Proving the ground-state spin of a triangle of two-orbital ions with five electrons as the crystal field varies

The cluster has six orbitals and five electrons, with model parameters in eV:
- ions A, B and C: orbitals a and b at ε = 0; U = 2, J = 0.3
Each atom has Σ εᵢnᵢ + U Σ nᵢ↑nᵢ↓, plus Kanamori's (U − 5J/2)nᵢnⱼ − 2J Sᵢ·Sⱼ + J(c†ᵢ↑c†ᵢ↓cⱼ↓cⱼ↑ + h.c.) for each pair of its orbitals. The hopping −t Σσ (c†ᵢσ cⱼσ + h.c.) has t = 0.6 for A(a)–B(a), B(a)–C(a) and A(a)–C(a); t = 0.3 for A(b)–B(b), B(b)–C(b) and A(b)–C(b).

Let H(λ) be this Hamiltonian with λ eV added to the levels of A(a), B(a) and C(a). E(S) is the finite model's lowest energy with five electrons and total spin S. Which spin is lowest at each point of 0.5 ≤ λ ≤ 4?

Lower bounds are rounded down (after a tiny safety margin that can shift even round values), intervals where the spin is proved are rounded inwards, and those that contain a crossing outwards. Percentages come from the printed intervals.

Values on a grid prove nothing in between, but each E is a minimum of functions linear in λ, and so is concave. It therefore lies above the chord through any two lower bounds, between their points, and below the straight line ⟨H(λ)⟩ of any one trial state, whose slope is that state's occupation of the raised orbitals. The lower bounds below come from verified Cholesky factorizations (the numbers of multiplets are 210 for S = 1/2 and 84 for S = 3/2; 0.1 s in all), and the lines from the lowest state at each point, rounded upwards.

λ | E(1/2) ≥ | line above E(1/2) | E(3/2) ≥ | line above E(3/2) | other spins ≥
0.5 | 1.1922 | 0.1919 + 2.0009λ | 1.5043 | 0.5044 + 2.0001λ | 2.5999
1.35 | 2.8899 | 0.2067 + 1.9877λ | 2.9613 | 1.5897 + 1.0161λ | 4.2999
1.5 | 3.1867 | 0.2389 + 1.9653λ | 3.1134 | 1.5941 + 1.013λ | 4.5999
1.8 | 3.6258 | 3.1557 + 0.2613λ | 3.4167 | 1.6004 + 1.0091λ | 5.1999
2.03 | 3.6486 | 3.5561 + 0.0457λ | 3.6485 | 1.604 + 1.0073λ | 5.6599
4 | 3.6772 | 3.6535 + 0.006λ | 5.6260 | 1.6181 + 1.0021λ | 9.5999

The lines above E(1/2) from λ = 0.5 and 1.35 meet at λ ≈ 1.1212, at a height of 2.4353. The nearest rival chord, under E(3/2), is at 2.5691 there and clears both ends too, so S = 1/2 on that whole interval. Between λ = 1.35 and 1.5, the chord under E(3/2) minus the line 0.2067 + 1.9877λ above E(1/2) goes from 0.071205 to −0.07485, which gives S = 1/2 from 1.35 up to 1.4231. Between λ = 1.5 and 1.35, the chord under E(1/2) minus the line 1.5941 + 1.013λ above E(3/2) goes from 0.0731 to −0.07175, which gives S = 3/2 from 1.5 down to 1.4244. The points were chosen one at a time, each near the middle of a long stretch that was still open. Using every interval's chords and the lines from its two ends, they decide this much:

point added | proved | share of the range left open
0.5 and 4 | S = 1/2 on (0.5, 0.87) and (2.34, 4) | 42%
1.5 | S = 1/2 on (0.5, 1.29) and (2.05, 4); S = 3/2 on (1.43, 1.58) | 17%
1.8 | S = 1/2 on (0.5, 1.29) and (2.05, 4); S = 3/2 on (1.43, 2.01) | 5.1%
1.35 | S = 1/2 on (0.5, 1.423) and (2.049, 4); S = 3/2 on (1.425, 2.012) | 1.1%
2.03 | S = 1/2 on (0.5, 1.4231) and (2.0304, 4); S = 3/2 on (1.4244, 2.0297) | 0.057%

The doublet and the quartet cross somewhere in 1.4231 ≤ λ ≤ 1.4244. At λ = 1.35 their lines' slopes are 1.9877 and 1.0161, so raising λ favours the quartet. The quartet and the doublet cross somewhere in 2.0297 ≤ λ ≤ 2.0304. At λ = 2.03 their lines' slopes are 1.0073 and 0.0457, so raising λ favours the doublet.